A moment hierarchy for Cr₉Cu as a ring of 10

Sites 1…9 are Cr³⁺ (s = 3/2); site 10 is Cu²⁺ (s = 1/2). H = Σ J Sᵢ·Sⱼ over 10 bonds (model values, cm⁻¹):
J = 20 on 1–10, 9–10
J = 12 on 1–2, 2–3, 3–4, 4–5, 5–6, 6–7, 7–8, 8–9
It has 524,288 states and 2 site symmetries. Enclose its ground-state energy E₀.

Bounds are rounded outwards (lower ones down, upper ones up). Gaps and percentages come from the printed bounds.

Luttinger–Tisza. As a matrix, J + diag(μ) ⪰ 0 for μ = 21 on {1,9}, 24 on {2,3,7,8}, 24.1 on {4,5,6} and 89.5 on {10}. Then H + ½Σ μSᵢ² is a sum of squares, and E₀ ≥ −½Σ μ s(s+1) = −½(2×21×3.75 + 4×24×3.75 + 3×24.1×3.75 + 89.5×0.75) ≥ −427.88. With s² instead, unentangled states have ⟨H⟩ ≥ −247.78.

Or split H into solvable pieces and their symmetry images, and add up the minima. S(A) sums the spins on the sites A:
  12 S₂·S(1,3) ≥ −12×(3/2)×(3 + 1) = −72; likewise S₈·S(7,9)
  12 S₄·S(3,5) ≥ −12×(3/2)×(3 + 1) = −72; likewise S₆·S(5,7)
  20 S₁₀·S(1,9) ≥ −20×(1/2)×(3 + 1) = −40
So E₀ ≥ −2×72 − 2×72 − 40 = −328. Luttinger–Tisza's optimum would make 20 S₁₀·S(1,9) ≈ −67, below its minimum.

From above, couple spins of sizes a and b to c (a ⊗ b → c), step by step. In a coupled state Sᵢ acts as gᵢS(A) (projection theorem), with g = 1 at first. Joining A to B adds the energy K times the product S(A)·S(B), where K = Σ J gᵢgⱼ over the bonds between them:
  Align S(1,3) to 3: g = 1/2.
  Align S(8,10) to 2: g = 1/4 for s = 1/2 and 3/4 for s = 3/2.
  S(1,3) with S₂, 3 ⊗ 3/2 → 3/2: product (3.75 − 12 − 3.75)/2 = −6, K = 2×12×(1/2) = 12, energy −72; g scales by (12 − 6)/3.75 = 8/5 and −3/5.
  S(1,2,3) with S₅, 3/2 ⊗ 3/2 → 3: product (12 − 3.75 − 3.75)/2 = 2.25, K = 0, energy 0; g scales by 1/2 and 1/2.
  S(1,2,3,5) with S₄, 3 ⊗ 3/2 → 3/2: product (3.75 − 12 − 3.75)/2 = −6, K = 12×(2/5) + 12×(1/2) = 10.8, energy −64.8; g scales by (12 − 6)/3.75 = 8/5 and −3/5.
  S(1…5) with S₇, 3/2 ⊗ 3/2 → 3: product (12 − 3.75 − 3.75)/2 = 2.25, K = 0, energy 0; g scales by 1/2 and 1/2.
  S(1…5,7) with S₆, 3 ⊗ 3/2 → 3/2: product (3.75 − 12 − 3.75)/2 = −6, K = 12×(2/5) + 12×(1/2) = 10.8, energy −64.8; g scales by (12 − 6)/3.75 = 8/5 and −3/5.
  S(1…7) with S₉, 3/2 ⊗ 3/2 → 3: product (12 − 3.75 − 3.75)/2 = 2.25, K = 0, energy 0; g scales by 1/2 and 1/2.
  S(1…7,9) with S(8,10), 3 ⊗ 2 → 1: product (2 − 12 − 6)/2 = −8, K = 20×(1/4)×(32/125) + 12×(2/5)×(3/4) + 12×(1/2)×(3/4) + 20×(1/4)×(1/2) = 11.88, energy −95.04.
So E₀ ≤ −72 − 2×64.8 − 95.04 = −296.64, with S = 1.

Matrix-product states of spin 1 keeping 10, 30 and 100 multiplets (1 s) certify E₀ ≤ −313.30, −313.55 and −313.55. From below, minimize ⟨H⟩ over moments that obey ⟨O†O⟩ ≥ 0 for O in a growing span of operators, and two commutator conditions that any ground state meets. Quadratics are Sᵢ·Sⱼ, Sᵢ×Sⱼ and the symmetric traceless tensors SᵢᵃSⱼᵇ (also with i = j). Gaps are relative to the best trial energy, −313.55:
  the identity and the 10 spins, which is Luttinger–Tisza with the best μ (25 moments, <0.1 s): E₀ ≥ −427.09, gap 36%
  + quadratics on the 10 bonds (143 moments, <0.1 s): E₀ ≥ −320.68, gap 2.3%
  + quadratics on 20 pairs within distance 2 (321 moments, 0.3 s): E₀ ≥ −318.02, gap 1.4%
  + quadratics on all 45 pairs (535 moments, 1 s): E₀ ≥ −315.86, gap 0.74%
  + ⟨[H, Sᵢ·Sⱼ×Sₖ]⟩ = 0 (535 moments, 1 s): E₀ ≥ −315.56, gap 0.64%
  + ⟨[O†, [H, O]]⟩ ≥ 0 (535 moments, 3 s): E₀ ≥ −315.13, gap 0.50%
  + Sᵢ(Sⱼ·Sₖ) and Sᵢ·Sⱼ×Sₖ on connected sites (1045 moments, 4 s): E₀ ≥ −313.99, gap 0.14%
So −31.399 ≤ E₀/10 ≤ −31.355. Entanglement gains at least −247.78 + 313.55 = 65.77 cm⁻¹, and the enclosure's width, 0.44, is 0.67% of that.

The quadratics gain 111.23 in reaching −315.86. That bound falls to −320.48 (4% of the gain lost) without Sᵢ·Sⱼ, falls to −351.84 (32% of the gain lost) without Sᵢ×Sⱼ and falls to −315.93 (under 1% of the gain lost) without the tensors.

Uncertified mean ⟨Sᵢ·Sⱼ⟩ in the last relaxation (trial state in brackets), for 19 of the 45 pairs:
  distance 1: −3.02 (−3.02) on 2 pairs like 1–2, −0.95 (−0.95) on 2 pairs like 1–10, −2.77 (−2.77) on 2 pairs like 2–3, −2.87 (−2.86) on 2 pairs like 3–4, −2.83 (−2.83) on 2 pairs like 4–5
  distance 2: 2.01 (2.02) on 2 pairs like 1–3, 1.77 (1.77) on 1–9
  distance 3: −1.83 (−1.85) on 2 pairs like 1–4
  distance 4: 1.60 (1.63) on 2 pairs like 1–5
  distance 5: −1.56 (−1.59) on 2 pairs like 1–6
The pieces' gap of 4.6% arises as the trial state's unrounded correlations give 12 S₂·S(1,3) ≈ −69.5 against −72, 12 S₄·S(3,5) ≈ −68.2 against −72 and 20 S₁₀·S(1,9) ≈ −38.1 against −40.

With ⟨H⟩ at most the trial energy, quadratics and commutators certify that in any ground state ⟨Sᵢ·Sⱼ⟩, averaged over the 2 pairs like 2–3, is in [−2.89, −2.61], below the unentangled limit −2.25. Likewise 1.6 ≤ S(S+1) ≤ 2.8, so the total spin is 1. As no loop is frustrated, Lieb–Mattis agrees.